Concavity in a coupling for a lattice exciton on an open chain of three sites

The bonds ⟨ij⟩ are 1–2, 2–3. An electron hops with amplitude −t and a hole with −t′. They have energy U on the same site and V on bonded sites. Bound the lowest eigenvalue E(U) over the whole range given, and at its midpoint the ground-state mean O of dH/dU, which is the projector on sharing a site.
  (a) t = 3; t′ = 1; V = −2; −6 ≤ U ≤ −2
  (b) t = 3; t′ = 4; V = −2; −13 ≤ U ≤ −11
  (c) t = 3; t′ = 4; V = −1; −14 ≤ U ≤ −10
  (d) t = 2; t′ = 2; V = −1; −14 ≤ U ≤ −10

Bounds are rounded outwards (lower ones down, upper ones up). Percentages come from the rounded numbers as printed.

(a) Let ψ depend on the particles' sites, in the order named. No off-diagonal element is positive, so by Perron–Frobenius some ground state is nonnegative and has every symmetry. Up to the site permutation (1 3), the amplitudes (with their weights) are ψ₁ on [1,1] (2), ψ₂ on [1,2] (2), ψ₃ on [1,3] (2), ψ₄ on [2,1] (2), ψ₅ on [2,2] (1). The weight w counts the configurations that share an amplitude. H is symmetric for the squared norm Σ wψ², and ⟨H⟩ = Σ wψ(Hψ)/Σ wψ². On the amplitudes, H acts as
  (Hψ)₁ = Uψ₁ − ψ₂ − 3ψ₄
  (Hψ)₂ = −ψ₁ − 2ψ₂ − ψ₃ − 3ψ₅
  (Hψ)₃ = −ψ₂ − 3ψ₄
  (Hψ)₄ = −3ψ₁ − 3ψ₃ − 2ψ₄ − ψ₅
  (Hψ)₅ = −6ψ₂ − 2ψ₄ + Uψ₅

For any positive ψ, the lowest level is a weighted average of the entry-by-entry ratios Hψ/ψ, as the overlap of ψ with that nonnegative ground state shows. So the least ratio is a lower bound (Barta). Barta's bound at the two ends:
  at U = −6, ψ = (26, 28, 10, 22, 59) gives Hψ = (−250, −269, −94, −211, −566) and E ≥ −125/13 ≥ −9.62
  at U = −2, ψ = (24, 35, 18, 32, 50) gives Hψ = (−179, −262, −131, −240, −374) and E ≥ −15/2 = −7.5
A minimum of linear functions is concave, so in between E lies above the chord through these bounds: E ≥ −6.44 + 0.53U.

The trial state (6, 7, 3, 6, 12) gives
  E ≤ [−300 − 826 − 150 − 612 − 648 + (72 + 144)U]/(72 + 98 + 18 + 72 + 144) = (−2536 + 216U)/404,
so −8.560 ≤ E(−4) ≤ −8.41. The midpoint's ground state is a trial state at both ends, so E(midpoint ± s) ≤ E(midpoint) ± sO. Thus (−7.5 + 8.41)/2 ≤ O ≤ (−8.41 + 9.62)/2, or 0.455 ≤ O ≤ 0.605. Numerically (uncertified) E(−4) ≈ −8.419 and O ≈ 0.533, so the range is 28% of |O|.

(b) Now
  (Hψ)₁ = Uψ₁ − 4ψ₂ − 3ψ₄
  (Hψ)₂ = −4ψ₁ − 2ψ₂ − 4ψ₃ − 3ψ₅
  (Hψ)₃ = −4ψ₂ − 3ψ₄
  (Hψ)₄ = −3ψ₁ − 3ψ₃ − 2ψ₄ − 4ψ₅
  (Hψ)₅ = −6ψ₂ − 8ψ₄ + Uψ₅

Barta's bound at the two ends:
  at U = −13, ψ = (22, 15, 6, 16, 43) gives Hψ = (−394, −271, −108, −288, −777) and E ≥ −777/43 ≥ −18.07
  at U = −11, ψ = (23, 18, 8, 19, 46) gives Hψ = (−382, −298, −129, −315, −766) and E ≥ −383/23 ≥ −16.66
The chord gives E ≥ −8.905 + 0.705U.

The trial state (6, 5, 2, 5, 13) gives
  E ≤ [−420 − 810 − 140 − 860 − 910 + (72 + 169)U]/(72 + 50 + 8 + 50 + 169) = (−3140 + 241U)/349,
so −17.365 ≤ E(−12) ≤ −17.28. The ends then give (−16.66 + 17.28) ≤ O ≤ (−17.28 + 18.07), or 0.620 ≤ O ≤ 0.790. Numerically E(−12) ≈ −17.299 and O ≈ 0.708, so the range is 24% of |O|.

(c) Now
  (Hψ)₁ = Uψ₁ − 4ψ₂ − 3ψ₄
  (Hψ)₂ = −4ψ₁ − ψ₂ − 4ψ₃ − 3ψ₅
  (Hψ)₃ = −4ψ₂ − 3ψ₄
  (Hψ)₄ = −3ψ₁ − 3ψ₃ − ψ₄ − 4ψ₅
  (Hψ)₅ = −6ψ₂ − 8ψ₄ + Uψ₅

Barta's bound at the two ends:
  at U = −14, ψ = (28, 18, 7, 19, 57) gives Hψ = (−521, −329, −129, −352, −1058) and E ≥ −521/28 ≥ −18.61
  at U = −10, ψ = (29, 23, 11, 24, 58) gives Hψ = (−454, −357, −164, −376, −910) and E ≥ −455/29 ≥ −15.69
The chord gives E ≥ −8.39 + 0.73U.

The trial state (7, 5, 2, 5, 14) gives
  E ≤ [−490 − 830 − 140 − 880 − 980 + (98 + 196)U]/(98 + 50 + 8 + 50 + 196) = (−3320 + 294U)/402,
so −17.150 ≤ E(−12) ≤ −17.03. The ends then give (−15.69 + 17.03)/2 ≤ O ≤ (−17.03 + 18.61)/2, or 0.670 ≤ O ≤ 0.790. Numerically E(−12) ≈ −17.039 and O ≈ 0.728, so the range is 16% of |O|.

(d) Now
  (Hψ)₁ = Uψ₁ − 2ψ₂ − 2ψ₄
  (Hψ)₂ = −2ψ₁ − ψ₂ − 2ψ₃ − 2ψ₅
  (Hψ)₃ = −2ψ₂ − 2ψ₄
  (Hψ)₄ = −2ψ₁ − 2ψ₃ − ψ₄ − 2ψ₅
  (Hψ)₅ = −4ψ₂ − 4ψ₄ + Uψ₅

Barta's bound at the two ends:
  at U = −14, ψ = (7, 3, 1, 3, 14) gives Hψ = (−110, −47, −12, −47, −220) and E ≥ −110/7 ≥ −15.72
  at U = −10, ψ = (14, 8, 3, 8, 28) gives Hψ = (−172, −98, −32, −98, −344) and E ≥ −86/7 ≥ −12.29
The chord gives E ≥ −3.715 + 0.8575U.

The trial state (6, 3, 1, 3, 12) gives
  E ≤ [−144 − 246 − 24 − 246 − 288 + (72 + 144)U]/(72 + 18 + 2 + 18 + 144) = (−948 + 216U)/254,
so −14.005 ≤ E(−12) ≤ −13.93. The ends then give (−12.29 + 13.93)/2 ≤ O ≤ (−13.93 + 15.72)/2, or 0.820 ≤ O ≤ 0.895. Numerically E(−12) ≈ −13.941 and O ≈ 0.860, so the range is 8.7% of |O|.